The spinless Salpeter equation for a particle of mass 1 in a sum of two powers

In the continuum in three dimensions (ħ = c = 1), H = √(p² + 1) + V(r), with V = r^(3/2) − 15/√r. Bound the lowest level E for ℓ = 0, 1 and 2. Gaps are relative to the kinetic energy, without the rest mass.

Bounds are rounded outwards (lower ones down, upper ones up). Gaps and other percentages come from the printed numbers.

Two local substitutes for the root give lower bounds. One is Herbst's inequality, which in the sector ℓ is |p| ≥ C/r with C = 2Γ(ℓ/2 + 1)²/Γ(ℓ/2 + ½)². It's applied after √(p² + 1) ≥ s|p| + √(1 − s²) for any s in [0, 1]. The other uses that the square root is operator monotone: for any φ(r), 1 + p² ≥ M = 1 + φ′ + (2ℓ + 2)φ/r − φ², so H ≥ V + √M if M ≥ 0. From above, the root lies below each tangent (1 + p² + μ²)/(2μ), which gives a Schrödinger operator, and Ritz's method can take it exactly in momentum space. All bounds are proved in interval arithmetic. Brackets show the gap to the best bound on the other side.

For ℓ = 0, where the kinetic energy is about 59.2 (uncertified):
- With C = 2/π and s = 1, V + C/r ≥ −88.36, with its minimum at r ≈ 0.0072, so E ≥ −88.4 (48%).
- φ = 0.5/r gives M = 0.25/r² + 1 and E ≥ −112.5 (89%), tightest at r ≈ 0.0044.
- φ = 1.13/(0.01 + r) gives M = 1 + 2.26/(r(0.01 + r)) − 2.4069/(0.01 + r)² and E ≥ −77.4 (29%), tightest at r ≈ 0.010.
- The best φ solves a Klein–Gordon problem: a validated node count shows 1 + p² ≥ max(−70.6 − V, 0)², so E ≥ −70.6 (18%).
- The nonrelativistic tangent μ = 1 adds 1 to the level of p²/2 + V, at most −20.15, so E ≤ −19.1 (87%).
- The tangent μ = 52 adds about 26.01 to the level of p²/104 + V, at most −76.19, so E ≤ −50.1 (35%).
- The radial function e^(−69r) has ⟨V⟩ ≈ −117.12 and ⟨p²⟩ = 4761, so Jensen's inequality would put its kinetic term below 69.01. Its momentum density, ∝ p²/(p² + 4761)⁴, gives about 58.58, so E ≤ −58.5 (20%).
- Polynomials of 4, 6 and 8 terms times e^(−100r) give E ≤ −59.726, −60.031 and −60.097 (1.9 s).
So −70.6 ≤ E ≤ −60.097, a gap of 18%. The last Ritz step gained 0.63% of that.

For ℓ = 1, where the kinetic energy is about 28.7 (uncertified):
- With C = π/2 and s = 1, V + C/r ≥ −35.81, with its minimum at r ≈ 0.044, so E ≥ −35.9 (22%).
- φ = 1.5/r gives M = 2.25/r² + 1 and E ≥ −37.5 (28%), tightest at r ≈ 0.040.
- φ = 0.09/r + 36.1e^(−5r) gives M = 0.2619/r² + 1 + 137.902e^(−5r)/r − 180.5e^(−5r) − 1303.21e^(−10r) and E ≥ −30.9 (4.8%), tightest at r ≈ 0.086.
- φ = 0.06/r + 39.3e^(−5r) − 0.202r/(0.0025 + r²) gives M = 0.1764/r² + 1 − 0.98576/(0.0025 + r²) + 0.363196r²/(0.0025 + r²)² + 152.484e^(−5r)/r − 196.5e^(−5r) + 15.8772r e^(−5r)/(0.0025 + r²) − 1544.49e^(−10r) and E ≥ −30.8 (4.4%), tightest at r ≈ 0.029 and 0.083.
- The best φ gives E ≥ −30.6 (3.7%).
- The nonrelativistic tangent μ = 1 adds 1 to the level of p²/2 + V, at most −12.63, so E ≤ −11.6 (66%).
- The tangent μ = 28 adds about 14.02 to the level of p²/56 + V, at most −40.53, so E ≤ −26.5 (14%).
- The radial function r e^(−32r) has ⟨V⟩ ≈ −58.14 and ⟨p²⟩ = 1024, so Jensen's inequality would put its kinetic term below 32.02. Its momentum density, ∝ p⁴/(p² + 1024)⁶, gives about 28.99, so E ≤ −29.1 (5.2%).
- Polynomials of 4, 6 and 8 terms times r e^(−30r) give E ≤ −29.482, −29.524 and −29.532 (2.1 s).
So −30.6 ≤ E ≤ −29.532, a gap of 3.7%. The last Ritz step gained 0.75% of that.

For ℓ = 2, where the kinetic energy is about 18.8 (uncertified):
- With C = 8/π and s = 1, V + C/r ≥ −22.06, with its minimum at r ≈ 0.11, so E ≥ −22.1 (15%).
- φ = 2.5/r gives M = 6.25/r² + 1 and E ≥ −22.5 (17%), tightest at r ≈ 0.11.
- φ = 0.14/r + 24e^(−2r) gives M = 0.6804/r² + 1 + 137.28e^(−2r)/r − 48e^(−2r) − 576e^(−4r) and E ≥ −19.78 (2.2%), tightest at r ≈ 0.18.
- φ = 0.1/r + 26.6e^(−2r) − 45.6r e^(−10r) gives M = 0.49/r² + 1 + 154.28e^(−2r)/r − 53.2e^(−2r) − 707.56e^(−4r) − 310.08e^(−10r) + 456r e^(−10r) + 2425.92r e^(−12r) − 2079.36r²e^(−20r) and E ≥ −19.69 (1.7%), tightest at r ≈ 0.087 and 0.24.
- The best φ gives E ≥ −19.67 (1.6%).
- The nonrelativistic tangent μ = 1 adds 1 to the level of p²/2 + V, at most −8.964, so E ≤ −7.96 (62%).
- The tangent μ = 19 adds about 9.526 to the level of p²/38 + V, at most −27.467, so E ≤ −17.94 (9.2%).
- The radial function r² e^(−21r) has ⟨V⟩ ≈ −38.797 and ⟨p²⟩ = 441, so Jensen's inequality would put its kinetic term below 21.024. Its momentum density, ∝ p⁶/(p² + 441)⁸, gives about 19.586, so E ≤ −19.21 (2.4%).
- Polynomials of 4, 6 and 8 terms times r² e^(−20r) give E ≤ −19.3570, −19.3712 and −19.3731 (2.0 s).
So −19.67 ≤ E ≤ −19.3731, a gap of 1.6%. The last Ritz step gained 0.64% of that.

The step from ℓ = 0 to ℓ = 1 is therefore between 29 and 42.